Intermediate Hamiltonians for a Coulomb potential with a Gaussian core

In the continuum in three dimensions, H = −½∇² + V(r) in atomic units, with V(r) = −1/r + 0.5e^(−0.25r²). Bound the lowest level E with ℓ = 0 and with ℓ = 1, by splitting off a solvable Coulomb Hamiltonian H₀ and projecting the rest on N functions. Errors, in brackets, are relative to the binding energy.

Bounds are rounded outwards (lower ones down, upper ones up), and the Sturmians' κ and Z in the safe direction. Errors come from the printed numbers.

Write H = H₀ + W with W > 0. By Cauchy–Schwarz, W ≥ Σ|i⟩(B⁻¹)ᵢⱼ⟨j| for any N functions, where Bᵢⱼ = ⟨i|1/W|j⟩. Bazley takes H₀'s lowest eigenstates, so the levels are bounded below by those of an N×N matrix, but capped at the first level of H₀ that is left out. Ritz's upper bound uses ⟨i|W|j⟩ in place of B⁻¹. Integrals and eigenvalues are enclosed in interval arithmetic, and errors are measured from the middle of a validated node count's interval. The tables give that matrix's lowest eigenvalue, the cap, and the resulting bounds.

For ℓ = 0, −0.24998530 < E < −0.24998529, and the next level is between −0.09583 and −0.09582. The base potential −1.05/r leaves W = 0.05/r + 0.5e^(−0.25r²). H₀'s levels begin −0.55125, −441/3200 and −49/800, and its first two reduced radial functions are r e^(−21r/20) and (1 − 21r/40)r e^(−21r/40). In the first, ⟨1/W⟩ ≈ 4.93119, whose inverse 0.202791 replaces ⟨W⟩ ≈ 0.360058. For N = 2, with normalized functions, B ≈ [[4.93119, −7.45741], [−7.45741, 102.514]] and B⁻¹ ≈ [[0.227858, 0.0165756], [0.0165756, 0.0109606]].
N | matrix's lowest | cap | lower | Ritz | lower, next level
1 | −0.3485 | −441/3200 | −0.349 (40%) | −0.191 (24%) | −0.1379 (44%)
2 | −0.3248 | −49/800 | −0.325 (30%) | −0.235 (6.0%) | −0.1255 (31%)
3 | −0.3185 | −441/12800 | −0.319 (28%) | −0.238 (4.8%) | −0.1240 (29%)
4 | −0.3160 | −0.02205 | −0.316 (26%) | −0.239 (4.4%) | −0.1234 (29%)
6 | −0.3140 | −9/800 | −0.314 (26%) | −0.2407 (3.7%) | −0.1230 (28%)

The deeper base −1.4/r, tuned for N = 6, has the levels −0.98, −0.245 and −49/450. In its lowest state, ⟨1/W⟩ ≈ 1.45379, whose inverse 0.687857 replaces ⟨W⟩ ≈ 0.927566. For N = 2, with normalized functions, B ≈ [[1.453791, −0.7658766], [−0.7658766, 9.825650]] and B⁻¹ ≈ [[0.717312, 0.0559121], [0.0559121, 0.106133]].
N | matrix's lowest | cap | lower | Ritz | lower, next level
1 | −0.2921 | −0.245 | −0.293 (17%) | −0.052 (79%) | −0.245 (156%)
2 | −0.2842 | −49/450 | −0.285 (14%) | −0.235 (6.0%) | −0.1174 (23%)
3 | −0.2822 | −49/800 | −0.283 (13%) | −0.237 (5.2%) | −0.1157 (21%)
4 | −0.2814 | −0.0392 | −0.282 (13%) | −0.238 (4.8%) | −0.1147 (20%)
6 | −0.2808 | −0.02 | −0.281 (12%) | −0.238 (4.8%) | −0.1140 (19%)

Bound Coulomb states are not complete, but the Sturmians Sₙ, which are r e^(−κr) times Laguerre polynomials orthonormal in the weight 1/r, are. With a base −Z/r, they make H₀ + ½κ² diagonal, with entries κ(n + 1) − Z for n = 0, 1, …. Projecting W on Sₙ/r then proves E ≥ −½κ² if that diagonal plus B⁻¹ is positive, and no omitted entry is negative. Any Z ≥ 1 keeps W positive, and Z is taken about as large as the omitted entries allow. The Ritz column uses its own κ, at which −½κ² is its result. For N = 1, κ = 0.72 and Z = 1.43 give the entries −0.71 and 0.01, and B⁻¹ ≈ 0.710369 lifts the first to 0.00037. For N = 2, κ = 0.7092 and Z = 2.1 give the entries −1.3908, −0.6816 and 0.0276. Then B ≈ [[0.71863045, −0.015042917], [−0.015042917, 0.81583762]], and the sum [[0.00127310, 0.0256679], [0.0256679, 0.544607]] has determinant 0.000034.
N | κ | Z | lower | Sturmian Ritz | time
1 | 0.72 | 1.43 | −0.2592 (3.7%) | −0.2437 (2.5%) | 70 ms
2 | 0.7092 | 2.1 | −0.2515 (0.61%) | −0.2445 (2.2%) | 0.2 s
3 | 0.70735 | 2.8 | −0.25018 (0.078%) | −0.2479 (0.83%) | 0.4 s
4 | 0.707113 | 3.5 | −0.250005 (0.0079%) | −0.24962 (0.15%) | 0.5 s
6 | 0.707089 | 4.9 | −0.2499875 (0.00088%) | −0.2499775 (0.0031%) | 0.9 s
From below, one Sturmian beats the best result with six bound states.

For ℓ = 1, −0.10455215 < E < −0.10455214, and the next level is between −0.04902 and −0.04901. With the base −1.05/r, H₀'s levels begin −441/3200, −49/800 and −441/12800, and its first two reduced radial functions are r²e^(−21r/40) and (1 − 7r/40)r²e^(−7r/20). In the first, ⟨1/W⟩ ≈ 74.2705, whose inverse 0.0134643 replaces ⟨W⟩ ≈ 0.0511931. For N = 2, with normalized functions, B ≈ [[74.2705, −42.6394], [−42.6394, 234.046]] and B⁻¹ ≈ [[0.0150371, 0.00273951], [0.00273951, 0.00477176]].
N | matrix's lowest | cap | lower | Ritz | lower, next level
1 | −0.1243 | −49/800 | −0.125 (20%) | −0.086 (18%) | −0.0613 (25%)
2 | −0.1229 | −441/12800 | −0.123 (18%) | −0.0969 (7.3%) | −0.0564 (15%)
3 | −0.1223 | −0.02205 | −0.123 (18%) | −0.0983 (6.0%) | −0.0560 (14%)
4 | −0.1221 | −49/3200 | −0.123 (18%) | −0.0988 (5.5%) | −0.0558 (14%)
6 | −0.1218 | −441/51200 | −0.122 (17%) | −0.0993 (5.0%) | −0.0557 (14%)

The deeper base −3.6/r, tuned for N = 6, has the levels −1.62, −0.72 and −0.405. In its lowest state, ⟨1/W⟩ ≈ 0.470001, whose inverse 2.12766 replaces ⟨W⟩ ≈ 2.65086. For N = 2, with normalized functions, B ≈ [[0.470001, −0.182580], [−0.182580, 1.29618]] and B⁻¹ ≈ [[2.25082, 0.317050], [0.317050, 0.816158]].
N | matrix's lowest | cap | lower | Ritz | lower, next level
1 | 0.5077 | −0.72 | −0.720 (589%) | 1.04 (1090%) | −0.720 (1370%)
2 | −0.0512 | −0.405 | −0.405 (287%) | −0.014 (87%) | −0.405 (726%)
3 | −0.10253 | −0.2592 | −0.260 (149%) | −0.1010 (3.4%) | −0.260 (430%)
4 | −0.1045794 | −0.18 | −0.180 (72%) | −0.10444 (0.11%) | −0.180 (267%)
6 | −0.1045949 | −81/800 | −0.104595 (0.041%) | −0.104503 (0.047%) | −0.1013 (107%)
The cap sets the lower bound on E at N = 1, 2, 3 and 4.

With Sturmians, the entries are κ(n + 2) − Z. For N = 1, κ = 0.4595 and Z = 1.37 give the entries −0.451 and 0.0085, and B⁻¹ ≈ 0.451029 lifts the first to 0.000029. For N = 2, κ = 0.45764 and Z = 1.83 give the entries −0.91472, −0.45708 and 0.00056. Then B ≈ [[1.0816488, −0.11311987], [−0.11311987, 1.0822659]], and the sum [[0.0200120, 0.0976994], [0.0976994, 0.477119]] has determinant 2.9×10⁻⁶.
N | κ | Z | lower | Sturmian Ritz | time
1 | 0.4595 | 1.37 | −0.1056 (1.0%) | −0.0994 (4.9%) | 70 ms
2 | 0.45764 | 1.83 | −0.10472 (0.16%) | −0.10387 (0.65%) | 0.2 s
3 | 0.45747 | 2.2 | −0.104640 (0.084%) | −0.10443 (0.12%) | 0.4 s
4 | 0.457373 | 2.7 | −0.104596 (0.042%) | −0.104474 (0.075%) | 0.5 s
6 | 0.457299 | 3.6 | −0.1045612 (0.0087%) | −0.104502 (0.048%) | 1 s
From below, six Sturmians beat the best result with six bound states.